The spin population of O in triplet OCl⁺ from energy bounds alone

OCl⁺ has a bond of 1.48 Å, with z pointing from O to Cl. Ĥ is the Coulomb Hamiltonian of 12 electrons (12 more are frozen) in 8 orbitals: 5σ² 6σ² 7σ² 2π⁴ 3π² of Hartree–Fock (ROHF) in cc-pVTZ, and the virtual combination closest to the STO-3G space. Its rounded integrals define a finite-basis problem, not the continuum one. Energies are in mEh, with totals counted from E(ROHF) = −533.904 Eh. The spin-averaged Fock levels are 5σ −1867 (68% on O), 6σ −1383 (63% on Cl), 7σ −1052 (58% on O), 2π −963 (73% on Cl), 3π −616 (72% on O) and 8σ −18 (63% on Cl). Percentages are uncertified weights of orbitals on atoms and, below, of vectors in excitations i → a of the ROHF determinant (only the largest are listed).

ψ is the lowest of 96 ³A₂ states (in C₂v), and A is the spin population of O, n↑ − n↓ on that atom for the largest S_z. Operators are projected on these states. Atomic orbitals are the valence STO-3G functions, projected on the active orbitals and Löwdin-orthogonalized. Enclose ⟨A⟩ in ψ from the concavity of the lowest energy of Ĥ + λA, using a sharp floor under the second level and these trial states, found anew at each λ in fixed orbitals: Ritz vectors in the Hartree–Fock determinant's Krylov spaces. Bounds are rounded outwards. Widths are taken from the printed bounds; other table entries, intermediate steps and diagnostics use unrounded values.

As exceptions, the worked example's bounds on ⟨A⟩, its δ, each λ* and ratios quoted in the text come from the printed numbers. The Ritz bound U is rounded up, and Temple's L down.

The ROHF value is 1.45. A's spectrum lies between A₋ = −1 and A₊ = 3. With ψ as a trial state, the lowest ³A₂ level of Ĥ + λ(A − 1.45) obeys E₀(λ) ≤ E₀(0) + λ(⟨A⟩ − 1.45). So ⟨A⟩ is enclosed by a Ritz bound U ≥ E₀(0) and Temple's L = E − σ²/(β − E) ≤ E₀(±λ), where E and σ are a trial state's mean energy and spread. β is the second level (at λ = 0, 95% 2π → 3π) rounded down, and is proved by an untimed Cholesky factorization after lifting the lowest state. λ is in mEh.

Krylov 4 (4 functions) has U = −74.2. At λ = 50, L = −82.55 − 70.519²/(79 + 82.55) ≈ −113.4, so ⟨A⟩ ≥ 1.45 + (−113.4 + 74.2)/50 ≈ 0.66. At λ = −50, L = −73.42 − 29.088²/(124 + 73.42) ≈ −77.8, so ⟨A⟩ ≤ 1.45 + (−74.2 + 77.8)/50 ≈ 1.53.
λ | E | σ | β | L | ⟨A⟩
−200 | −104.7 | 60.8 | 175 | −117.9 | ≤ 1.67
−100 | −78.5 | 30.0 | 143 | −82.7 | ≤ 1.54
−50 | −73.4 | 29.1 | 124 | −77.8 | ≤ 1.53
−20 | −73.1 | 37.2 | 111 | −80.7 | ≤ 1.78
−10 | −73.6 | 41.1 | 107 | −83.0 | ≤ 2.33
0 | −74.3 | 45.4 | 102 | −86.0 | –
10 | −75.3 | 50.1 | 98 | −89.8 | ≥ −0.11
20 | −76.6 | 55.0 | 93 | −94.5 | ≥ 0.43
50 | −82.6 | 70.5 | 79 | −113.4 | ≥ 0.66
100 | −99.6 | 94.0 | 54 | −157.1 | ≥ 0.62
200 | −158.9 | 122 | −3 | −255.2 | ≥ 0.54

Summed over excited states, the uncertified curvature −E₀″(0) is χ = 2×0.614²/278 (79% 2π → 3π) + 2×0.344²/559 (83% 7σ → 8σ) + … ≈ 0.00337. If the uncertainty δ = U − L(0) = 11.8 and χ stayed constant, ±λ would give a width of 2δ/λ + χλ, which is least, 0.56, at λ* = √(23.6/0.00337) ≈ 84. At the two best λ, though, E − L is 31 and 4.3. Of the actual 0.87, rounding aside, about 66% comes from the errors of L, 20% from curvature and the rest from the error of U. Upper bounds E cannot replace L: doing so at λ = ±20 would claim [1.334, 1.393], and miss the true 1.309.

For each trial space, trying round λ in a range set by λ*, the excitation gap and A's spread, and with the width in units of 0.143, the distance from ROHF's 1.452 to the uncertified true 1.309:
trial | dimension | ms each | δ | λ* | best λ tried | lower | upper | width
ROHF | 1 | <0.1 | 1100 | 810 | 100, −500 | A₋ | A₊ | 28
Krylov 2 | 2 | 0.3 | 100 | 240 | 100, −200 | −0.8 | 2.1 | 20
Krylov 4 | 4 | 0.5 | 12 | 84 | ±50 | 0.66 | 1.53 | 6.1
Krylov 6 | 6 | 0.7 | 2.6 | 39 | ±50 | 1.15 | 1.42 | 1.9
Krylov 8 | 8 | 0.8 | 0.15 | 9.4 | ±10 | 1.276 | 1.341 | 0.45
Krylov 12 | 12 | 1 | 0.00041 | 0.49 | ±0.5 | 1.3074 | 1.3108 | 0.024

From Krylov 4 to Krylov 12, δ shrinks 29000-fold and the width 260-fold. The ROHF value, 1.45188, is first excluded by Krylov 6, and Krylov 12 proves that correlation in this space lowers ⟨A⟩ by 0.1410 to 0.1445. ⟨A⟩ is positive, as Krylov 4 is the first to prove. Of the uncertified shift, −0.143, changes of spin occupation (chiefly 2π +0.084, 3π −0.088 and 8σ +0.003) supply −0.039. The other −0.104 is off-diagonal, A_pq times the spin density matrix, with its largest terms from 2π–3π (4×0.446×(−0.0746) ≈ −0.13) and 5σ–8σ (2×0.340×0.0321 ≈ 0.022).

Varying O–Cl, with new orbitals but λ kept near its best value above, Krylov 12 gives:
O–Cl | ROHF value | β − U | δ | λ | lower | upper
1.30 Å | 1.03 | 253 | 4.1×10⁻⁵ | ±0.2 | 1.04732 | 1.04824
1.48 Å | 1.45 | 179 | 0.00041 | ±0.5 | 1.3074 | 1.3108
1.70 Å | 1.84 | 127 | 0.0070 | ±2 | 1.543 | 1.561
2.00 Å | 1.97 | 70 | 0.43 | ±2 | 1.52 | 1.97
2.40 Å | 2 | 23 | 8.8 | ±2 | −3.6 | 5.5

So ⟨A⟩ rises at each step up to 1.70 Å.